Weighted clusters for the spin-1/2 XY model on the diamond-decorated CdSO₄ net, J = (1, 1, 1, 1), Δ = 0

Spins 1/2 sit on the infinite CdSO₄ net with every bond replaced by a bonded pair of sites, each joined to both its ends. Its 3D cell has ten sites (A1, A2, B1 to B4, C1 to C4), and B1(−1,0,0) is B1 shifted by (−1,0,0) cells. Each cell's 20 bonds form four symmetry classes:
class 1, J₁ = 1: A1–B1, A1–B1(−1,0,0), A1–B2, A1–B2(−1,0,0), A2–B3, A2–B3(0,1,0), A2–B4, A2–B4(0,1,0) (making one-dimensional strands)
class 2, J₂ = 1: B1–B2, B3–B4 (making dimers)
class 3, J₃ = 1: A1–C1, A1–C2, A1–C3(0,0,1), A1–C4(0,0,1), A2–C1, A2–C2, A2–C3, A2–C4 (making one-dimensional strands)
class 4, J₄ = 1: C1–C2, C3–C4 (making dimers)
H = Σ J (SˣᵢSˣⱼ + SʸᵢSʸⱼ + Δ SᶻᵢSᶻⱼ) counts each bond once, with Δ = 0 and ħ = 1. Bound the ground-state energy per site, e.

Bounds are rounded outwards (lower ones down, upper ones up). Gaps and percentages come from the printed numbers.

Let t₁, t₂, t₃, t₄ be the means of ⟨SˣSˣ + SʸSʸ⟩ over each class and z₁, z₂, z₃, z₄ those of ⟨SᶻSᶻ⟩ over each class. Then e = 0.8 t₁ + 0.2 t₂ + 0.8 t₃ + 0.2 t₄. One bond splits by its total Sᶻ, with levels −0.5, 0.5, 0. Term by term, e ≥ −2 × 0.5 = −1.0000.

Any state bounds e from above. These repeat a unit along the given cell vectors, perhaps with commuting or disjoint gates on top, so that interval arithmetic can evaluate them on the infinite lattice.
optimized unit | repeated by | e ≤
ten unentangled spins | (1,0,0) (0,1,0) (0,0,1) | −0.3 + 10⁻⁶
ten spins with 20 commuting gates exp(−iθSᶻSᶻ), one a bond, in local axes | (1,0,0) (0,1,0) (0,0,1) | −0.3328
one 12-site and one 8-site cluster | (1,0,0) (0,1,0) (0,0,2) | −0.3261
two 10-site clusters joined by four 4-site gates | (1,0,0) (0,2,0) (0,1,−1) | −0.3339

For Anderson's cluster bound, spread one cell's total couplings, 8 for t₁, 2 for t₂, 8 for t₃, 2 for t₄, 0 for z₁, 0 for z₂, 0 for z₃ and 0 for z₄, over the matching terms in a cluster, to make an operator W. Averaged over its symmetry copies, ⟨W⟩ = 10e in the ground state, so e ≥ λ/10 for its lowest eigenvalue λ. The weights can be tuned, and other terms added with weights that cancel over equivalent places, since neither changes that average. These are five of 35 clusters tried with tuned weights, each the best trade-off of bound and simplicity in its size range, except IV, picked as a weaker contrast:
I, a class-3 bond with six of its eight neighbours: A1, C1, C2, C3(0,0,1), B1, B1(−1,0,0), B2, B2(−1,0,0)
II, A1 with its eight neighbours: A1, B1, B2, B1(−1,0,0), B2(−1,0,0), C1, C2, C3(0,0,1), C4(0,0,1)
III, A1 with its eight neighbours and two further sites: A1, B1, B2, B1(−1,0,0), B2(−1,0,0), A1(1,0,0), A1(−1,0,0), C1, C2, C3(0,0,1), C4(0,0,1)
IV, a class-4 bond with its two neighbours and eight further sites: C1, C2, A1, A2, B1, B2, B3, B4, B1(−1,0,0), B2(−1,0,0), B3(0,1,0), B4(0,1,0)
V, a triangle with its seven neighbours and four further sites: A1, B1, B2, A1(1,0,0), B1(−1,0,0), B2(−1,0,0), C1, C2, C3(0,0,1), C4(0,0,1), A2, A2(0,0,1), B1(1,0,0), B2(1,0,0)

The table has certified lower bounds on e, with the number of free weights in brackets. The gap is from a row's best bound to the best trial state's energy, relative to that energy's magnitude, 0.3339.
cluster | sites | bonds by class | equal weights | tuned weights | added pair terms | added four-site terms | gap | seconds
I | 8 | 4+2+3+1 | −0.3684 | −0.3568 (6) | −0.3546 (16) | not run | 6.2% | 0.5
II | 9 | 4+2+4+2 | −0.3498 | none free | none free | none free | 4.8% | 0.4
III | 11 | 8+2+4+2 | −0.3697 | −0.3480 (2) | none free | −0.3480 (3) | 4.2% | 1
IV | 12 | 8+4+4+1 | −0.3580 | none free | none free | none free | 7.2% | 0.6
V | 14 | 8+3+8+2 | −0.3719 | −0.3463 (12) | −0.3454 (24) | not run | 3.4% | 10
On V, tuned weights close 67% of the gap from −0.3719 and added pair terms 2.4%. The 11 sites of III beat the 12 of IV by 0.01.

Number the sites of III from 1 to 11. Each row's terms share its weight evenly.
for | terms | equal weight | mean in a ground state of that W | tuned weight
t₁ | 1–2, 1–3, 1–4, 1–5 | 4 | −0.230 | 6.8
t₁ | 2–6, 3–6, 4–7, 5–7 | 4 | −0.334 | 1.2
t₂ | 2–3, 4–5 | 2 | 0.199 | 2
t₃ | 1–8, 1–9, 1–10, 1–11 | 8 | −0.284 | 8
t₄ | 8–9, 10–11 | 2 | 0.218 | 2
z₁ | 1–2, 1–3, 1–4, 1–5 | 0 | −0.017 | 0.7
z₁ | 2–6, 3–6, 4–7, 5–7 | 0 | −0.130 | −0.7
z₂ | 2–3, 4–5 | 0 | 0.051 | 0
z₃ | 1–8, 1–9, 1–10, 1–11 | 0 | −0.046 | 0
z₄ | 8–9, 10–11 | 0 | 0.032 | 0
Equal weights let t₁ be −0.334 on 2–6 but −0.230 on the equivalent 1–2. Tuning gives these two terms the weights 0.30 and 1.7, and both means become −0.268 in a mixture of the tuned W's lowest states. For total Sᶻ = 1/2, 3/2, 5/2, 7/2, 9/2, W's lowest levels are −3.4796, −3.4123, −3.2659, −3.0041, −2.5869, and no other sector goes below the least of them. With these rounded weights, interval Cholesky factorization proves W ≥ −3.4796, so e ≥ −0.3480.

The best lower bound is the table's entry for V with added pair terms, whose certificate isn't printed. So −0.3454 ≤ e ≤ −0.3339, which is 0.0339 to 0.0454 below the unentangled state's −0.3.
uncertified mean | optimum of cluster V | best trial state | difference × coefficient in e
t₁ | −0.2682 | −0.2591 | 0.0073
t₂ | 0.2079 | 0.1993 | −0.0017
t₃ | −0.2670 | −0.2571 | 0.0079
t₄ | 0.2059 | 0.1958 | −0.0020
z₁ | −0.0326 | −0.0317 | 0.0000
z₂ | 0.0421 | 0.0507 | 0.0000
z₃ | −0.0306 | −0.0293 | 0.0000
z₄ | 0.0441 | 0.0527 | 0.0000
The last column adds up to 0.0115, which is cluster V's gap.

Retuning cluster III, without added terms, at other values of Δ gives these bounds, beside some of its uncertified means:
Δ | e ≥ | z₁ | z₂ | z₃ | z₄
−0.6 | −0.3340 | −0.03 | 0.08 | −0.03 | 0.08
−0.4 | −0.3371 | −0.03 | 0.07 | −0.03 | 0.06
−0.2 | −0.3418 | −0.03 | 0.05 | −0.03 | 0.05
0.2 | −0.3556 | −0.03 | 0.03 | −0.03 | 0.03
0.4 | −0.3647 | −0.03 | 0.02 | −0.04 | 0.01
0.8 | −0.3867 | −0.04 | −0.01 | −0.04 | −0.01
Used as a trial state at another Δ, the original ground state has energy e + (0.8 z₁ + 0.2 z₂ + 0.8 z₃ + 0.2 z₄)(Δ), which can't be below that row's bound. Since e ≤ −0.3339, Δ = 0.8 gives 0.8 z₁ + 0.2 z₂ + 0.8 z₃ + 0.2 z₄ ≥ (−0.3867 + 0.3339)/0.8 ≥ −0.066 and Δ = −0.6 gives 0.8 z₁ + 0.2 z₂ + 0.8 z₃ + 0.2 z₄ ≤ (−0.3340 + 0.3339)/(−0.6) ≤ 0.001.